Lattice gas on the Shastry–Sutherland lattice, with V₁, V₂, V₄ and Y

The infinite Shastry–Sutherland lattice has sites (1,−2), (−2,−1), (2,1), (−1,2), repeated with periods (6,0) and (0,6), with metric R² = x² + y². Each site has an occupation n = 0 or 1, and H = Σ V nᵢnⱼ + Σ Y nᵢnⱼnₖnₗ, counting each pair once, with couplings labelled by symmetry class. Y acts on every image of the square (1,−2), (−2,−1), (2,1), (−1,2) (1/2 per site).

class | R² | example | pairs per site
1 | 8 | (4,−1) to (2,1) | 1/2
2 | 10 | (2,1) to (−1,2) | 2
4 | 32 | (1,−2) to (5,2) | 1/2

Bound the least energy per site E₀ at each density θ from 0 to 1, for (V₁, V₂, V₄, Y) = (10, 8, 4, 1), (8, 5, 1, −1), (6, 3, 1, −2), (−12, 6, 2, −1) and (4, 3, −1, 1).

With spatial averages θ = ⟨n⟩, P = ⟨nᵢnⱼ⟩ and U = ⟨nᵢnⱼnₖnₗ⟩, the energy per site is E = (1/2)V₁P₁ + 2V₂P₂ + (1/2)V₄P₄ + (1/2)YU. An inequality that holds in every state of a small cluster can be averaged over all the cluster's symmetry images. That makes it a linear constraint on these moments in any configuration, periodic or not. Below, a, b, c, … are the values on a cluster's sites, in order, and brackets give the classes of their pairs. Coexisting domains of two structures attain the chord between their points (θ, E). Kanamori's method proves a chord to be E₀ by writing E minus the chord as a sum of nonnegative terms.

For (10, 8, 4, 1), E = 5P₁ + 16P₂ + 2P₄ + (1/2)U. A search of periodic cells suggests these structures, with moments (θ, P₁, P₂, P₄, U):
I: the empty lattice; (0, 0, 0, 0, 0); E = 0
II: particles only where x − y ≡ 1 mod 3 (4-site cell); (1/4, 0, 0, 0, 0); E = 0
III: particles only where y ≡ 1, 5 mod 9 (12-site cell); (1/3, 0, 0, 1/3, 0); E = 2/3
IV: particles only where x ≡ 1 mod 2 (4-site cell); (1/2, 1/2, 0, 1/2, 0); E = 7/2
V: vacancies only where y ≡ 1, 5 mod 9 (12-site cell); (2/3, 1/3, 1/3, 2/3, 0); E = 25/3
VI: vacancies only where x + y ≡ 2 mod 3 (4-site cell); (3/4, 1/2, 1/2, 1/2, 0); E = 23/2
VII: the full lattice; (1, 1, 1, 1, 1); E = 47/2

Chord I–II is exact, as E = 5P₁ + 16P₂ + 2P₄ + (1/2)U ≥ 0.
On the rhombus a (1,−2), b (4,−1), c (2,1), d (5,2) [bc in class 1; ab, ac, bd, cd in 2; ad in 4], the integer N = a+b+c+d has ⟨N⟩ = 4θ and ⟨N²⟩ = 4θ + 2P₁ + 8P₂ + 2P₄, so (N−1)(N−2) ≥ 0 gives L₁ = 1 − 4θ + P₁ + 4P₂ + P₄ ≥ 0.
Chord II–III is exact, as E − (8θ − 2) = 2L₁ + 3P₁ + 8P₂ + (1/2)U ≥ 0.
On the triangle a (2,1), b (−1,2), c (1,4) [bc in 1; ab, ac in 2], (a+b+c−1)(a+b+c−2) ≥ 0 gives L₂ = 1 − 3θ + P₁ + 2P₂ ≥ 0.
Chord III–IV is exact, as E − (17θ − 5) = 2L₁ + 3L₂ + 2P₂ + (1/2)U ≥ 0.
On (2,1), (−1,2) [in class 2], L₃ = ⟨(1−a)(1−b)⟩ = 1 − 2θ + P₂ ≥ 0.
On the sites of L₁, N = a+b+c+d has ⟨N⟩ = 4θ and ⟨N²⟩ = 4θ + 2P₁ + 8P₂ + 2P₄, so (N−2)(N−3) ≥ 0 gives L₄ = 3 − 8θ + P₁ + 4P₂ + P₄ ≥ 0.
Chord IV–V is exact, as E − (29θ − 11) = 3L₂ + 2L₃ + 2L₄ + (1/2)U ≥ 0.
On (4,−1), (2,1) [in class 1], L₅ = ⟨(1−a)(1−b)⟩ = 1 − 2θ + P₁ ≥ 0.
Chord V–VI is exact, as E − (38θ − 17) = 8L₃ + 2L₄ + 3L₅ + (1/2)U ≥ 0.
On (1,−2), (5,2) [in class 4], L₆ = ⟨(1−a)(1−b)⟩ = 1 − 2θ + P₄ ≥ 0.
On the square a (1,−2), b (−2,−1), c (2,1), d (−1,2), add these lines, whose means follow the arrows:
  2(a + b + c + d) → 8θ
  −3(ab + ac + bd + cd) → −12P₂
  4abcd → 4U
Over 2⁴ states the least sum is 0, so L₇ = 2θ − 3P₂ + U ≥ 0.
Chord VI–VII is exact, as E − (48θ − 49/2) = (35/2)L₃ + 5L₅ + 2L₆ + (1/2)L₇ ≥ 0.

So at chemical potential μ the ground state has θ = 1/4 for 0 < μ < 8, θ = 1/3 for 8 < μ < 17, θ = 1/2 for 17 < μ < 29, θ = 2/3 for 29 < μ < 38 and θ = 3/4 for 38 < μ < 48. A linear program at fixed θ also bounds E₀, starting from the range that the one-site moment leaves each term alone (Fréchet's inequalities). The table gives its bound at the θ of II, III, IV, V and VI as larger clusters are admitted, and the worst gap there, relative to the 73/32 by which IV beats a random arrangement with the same θ, which has E = 185/32.

θ | 1/4 | 1/3 | 1/2 | 2/3 | 3/4 | gap
each term alone (Fréchet) | 0 | 0 | 0 | 23/3 | 23/2 | 153%
plus L on ≤ 3 sites | 0 | 0 | 5/2 | 23/3 | 23/2 | 44%
plus L on ≤ 4 sites | 0 | 2/3 | 7/2 | 25/3 | 23/2 | 0

For (8, 5, 1, −1), E = 4P₁ + 10P₂ + (1/2)P₄ − (1/2)U. The candidates are:
I: θ = 0, E = 0
II: θ = 1/4, E = 0
III: θ = 1/3, E = 1/6
IV: θ = 1/2, E = 9/4
V: θ = 2/3, E = 5
VIII: vacancies only where x + y ≡ 1, 11 mod 12 (8-site cell); (3/4, 1/2, 1/2, 1/2, 1/2); E = 7
VII: θ = 1, E = 14

On the sites of L₇, add:
  ab + ac + bd + cd → 4P₂
  −4abcd → −4U
Over 2⁴ states the least sum is 0, so L₈ = P₂ − U ≥ 0.
Chord I–II is exact, as E = (1/2)L₈ + 4P₁ + (19/2)P₂ + (1/2)P₄ ≥ 0.
Chord II–III is exact, as E − (2θ − 1/2) = (1/2)L₁ + (1/2)L₈ + (7/2)P₁ + (15/2)P₂ ≥ 0.
Chord III–IV is exact, as E − ((25/2)θ − 4) = (1/2)L₁ + (7/2)L₂ + (1/2)L₈ + (1/2)P₂ ≥ 0.
On a (1,−2), b (−2,−1), c (4,−1), d (2,1), e (−1,2), f (5,2), add:
  −a − 2(c + e + f) − 3d → −10θ
  2cd → 2P₁
  ac + ad + be + cf + de + df → 6P₂
  ef − bc → 0, in a further class 6, with R² = 36
  −abde → −U
Over 2⁶ states the least sum is −4, so L₉ = 4 − 10θ + 2P₁ + 6P₂ − U ≥ 0.
Chord IV–V is exact, as E − ((33/2)θ − 6) = (5/2)L₂ + (1/2)L₄ + (1/2)L₉ ≥ 0.
Chord V–VIII is exact, as E − (24θ − 11) = 5L₃ + (1/2)L₄ + (5/2)L₅ + (1/2)L₉ ≥ 0.
Chord VIII–VII is exact, as E − (28θ − 14) = (19/2)L₃ + 4L₅ + (1/2)L₆ + (1/2)L₈ ≥ 0.
So θ = 1/4 for 0 < μ < 2, θ = 1/3 for 2 < μ < 25/2, θ = 1/2 for 25/2 < μ < 33/2, θ = 2/3 for 33/2 < μ < 24 and θ = 3/4 for 24 < μ < 28. At θ = 1/3 the linear program's bound, with Fréchet's inequalities always kept, drops from 1/6 to 0 without L₁ and 0 without L₈. No other single L matters there.

For (6, 3, 1, −2), E = 3P₁ + 6P₂ + (1/2)P₄ − U. The candidates are:
I: θ = 0, E = 0
II: θ = 1/4, E = 0
III: θ = 1/3, E = 1/6
IX: particles only where 3x + y ≡ 1, 11 mod 12 (8-site cell); (1/2, 0, 1/4, 0, 1/4); E = 5/4
X: vacancies only where 2x − y ≡ 0, 1, 3, 4 mod 10 (20-site cell); (3/5, 1/5, 3/10, 2/5, 1/5); E = 12/5
VIII: θ = 3/4, E = 17/4
VII: θ = 1, E = 17/2

Chord I–II is exact, as E = L₈ + 3P₁ + 5P₂ + (1/2)P₄ ≥ 0.
Chord II–III is exact, as E − (2θ − 1/2) = (1/2)L₁ + L₈ + (5/2)P₁ + 3P₂ ≥ 0.
Chord III–IX is exact, as E − ((13/2)θ − 2) = (1/2)L₁ + (3/2)L₂ + L₈ + P₁ ≥ 0.
On a (1,−2), b (−2,−1), c (−4,1), d (2,1), e (−1,2), f (1,4), add:
  −2(c + d) − 3(e + f) → −10θ
  2ef + bc → 3P₁
  2(de + df) + be + ce → 6P₂
  cf − bf → 0, in a further class 5, with R² = 34
  −2abde → −2U
Over 2⁶ states the least sum is −4, so L₁₀ = 4 − 10θ + 3P₁ + 6P₂ − 2U ≥ 0.
Chord IX–X is exact, as E − ((23/2)θ − 9/2) = (1/2)L₂ + (1/2)L₄ + (1/2)L₅ + (1/2)L₁₀ ≥ 0.
Chord X–VIII is exact, as E − ((37/3)θ − 5) = (1/2)L₄ + (5/6)L₅ + (1/3)L₉ + (1/3)L₁₀ ≥ 0.
Chord VIII–VII is exact, as E − (17θ − 17/2) = 5L₃ + 3L₅ + (1/2)L₆ + L₈ ≥ 0.
So θ = 1/4 for 0 < μ < 2, θ = 1/3 for 2 < μ < 13/2, θ = 1/2 for 13/2 < μ < 23/2, θ = 3/5 for 23/2 < μ < 37/3 and θ = 3/4 for 37/3 < μ < 17. At θ = 1/2 the linear program's bound drops from 5/4 to 7/6 without L₂. No other single L matters there.

For (−12, 6, 2, −1), E = −6P₁ + 12P₂ + P₄ − (1/2)U. The candidates are:
I: θ = 0, E = 0
XI: particles only where y ≡ 1, 8 mod 9 (12-site cell); (1/3, 1/3, 0, 0, 0); E = −2
IV: θ = 1/2, E = −5/2
XII: vacancies only where y ≡ 1, 8 mod 9 (12-site cell); (2/3, 2/3, 1/3, 1/3, 0); E = 1/3
VII: θ = 1, E = 13/2

On the sites of L₅, L₁₁ = ⟨b(1−a)⟩ = θ − P₁ ≥ 0.
Chord I–XI is exact, as E + 6θ = (1/2)L₈ + 6L₁₁ + (23/2)P₂ + P₄ ≥ 0.
Chord XI–IV is exact, as E − (−3θ − 1) = L₁ + (1/2)L₈ + 7L₁₁ + (15/2)P₂ ≥ 0.
On the sites of L₉, add:
  −(c + f) − 2(a + b) → −6θ
  −cd → −P₁
  ab + ad + be + cf → 4P₂
  af → P₄
  bc − ef → 0, in class 6
  −abde → −U
Over 2⁶ states the least sum is −3, so L₁₂ = 3 − 6θ − P₁ + 4P₂ + P₄ − U ≥ 0.
Chord IV–XII is exact, as E − (17θ − 11) = 8L₃ + 5L₁₁ + L₁₂ + (1/2)U ≥ 0.
Chord XII–VII is exact, as E − ((37/2)θ − 12) = 10L₃ + (1/2)L₆ + (11/2)L₁₁ + (1/2)L₁₂ ≥ 0.
So θ = 1/3 for −6 < μ < −3, θ = 1/2 for −3 < μ < 17 and θ = 2/3 for 17 < μ < 37/2.

For (4, 3, −1, 1), E = 2P₁ + 6P₂ − (1/2)P₄ + (1/2)U. The candidates are:
I: θ = 0, E = 0
III: θ = 1/3, E = −1/6
IV: θ = 1/2, E = 3/4
V: θ = 2/3, E = 7/3
XIII: vacancies only at (4,−7), (−1,−4), (7,−2), (2,1), (−7,2), (−2,5), (8,7), (−5,10), with periods (18,0), (0,18) (36-site cell); (7/9, 5/9, 5/9, 7/9, 1/9); E = 37/9
VII: θ = 1, E = 8

On the sites of L₆, L₁₃ = ⟨b(1−a)⟩ = θ − P₄ ≥ 0.
Chord I–III is exact, as E + (1/2)θ = (1/2)L₁₃ + 2P₁ + 6P₂ + (1/2)U ≥ 0.
Chord III–IV is exact, as E − ((11/2)θ − 2) = 2L₂ + (1/2)L₁₃ + 2P₂ + (1/2)U ≥ 0.
Chord IV–V is exact, as E − ((19/2)θ − 4) = 2L₂ + 2L₃ + (1/2)L₁₃ + (1/2)U ≥ 0.
On a (1,−2), b (−2,−1), c (4,−1), d (2,1), e (−1,2), f (5,2), g (1,4), add:
  f − (a + b + c + e) − 2d − 4g → −9θ
  2eg → 2P₁
  2dg + ac − be → 2P₂
  −2af → −2P₄
  fg − bd → 0, in a further class 3, with R² = 20
  bg − cg → 0, in class 5
  bc − ef → 0, in class 6
  3abde → 3U
Over 2⁷ states the least sum is −6, so L₁₄ = 6 − 9θ + 2P₁ + 2P₂ − 2P₄ + 3U ≥ 0.
Chord V–XIII is exact, as E − (16θ − 25/3) = (17/3)L₃ + (5/3)L₅ + (1/6)L₁₃ + (1/6)L₁₄ ≥ 0.
Chord XIII–VII is exact, as E − ((35/2)θ − 19/2) = (15/2)L₃ + 2L₅ + (1/2)L₇ + (1/2)L₁₃ ≥ 0.
So θ = 1/3 for −1/2 < μ < 11/2, θ = 1/2 for 11/2 < μ < 19/2, θ = 2/3 for 19/2 < μ < 16 and θ = 7/9 for 16 < μ < 35/2.

The searches whose results were kept took 0.9 s.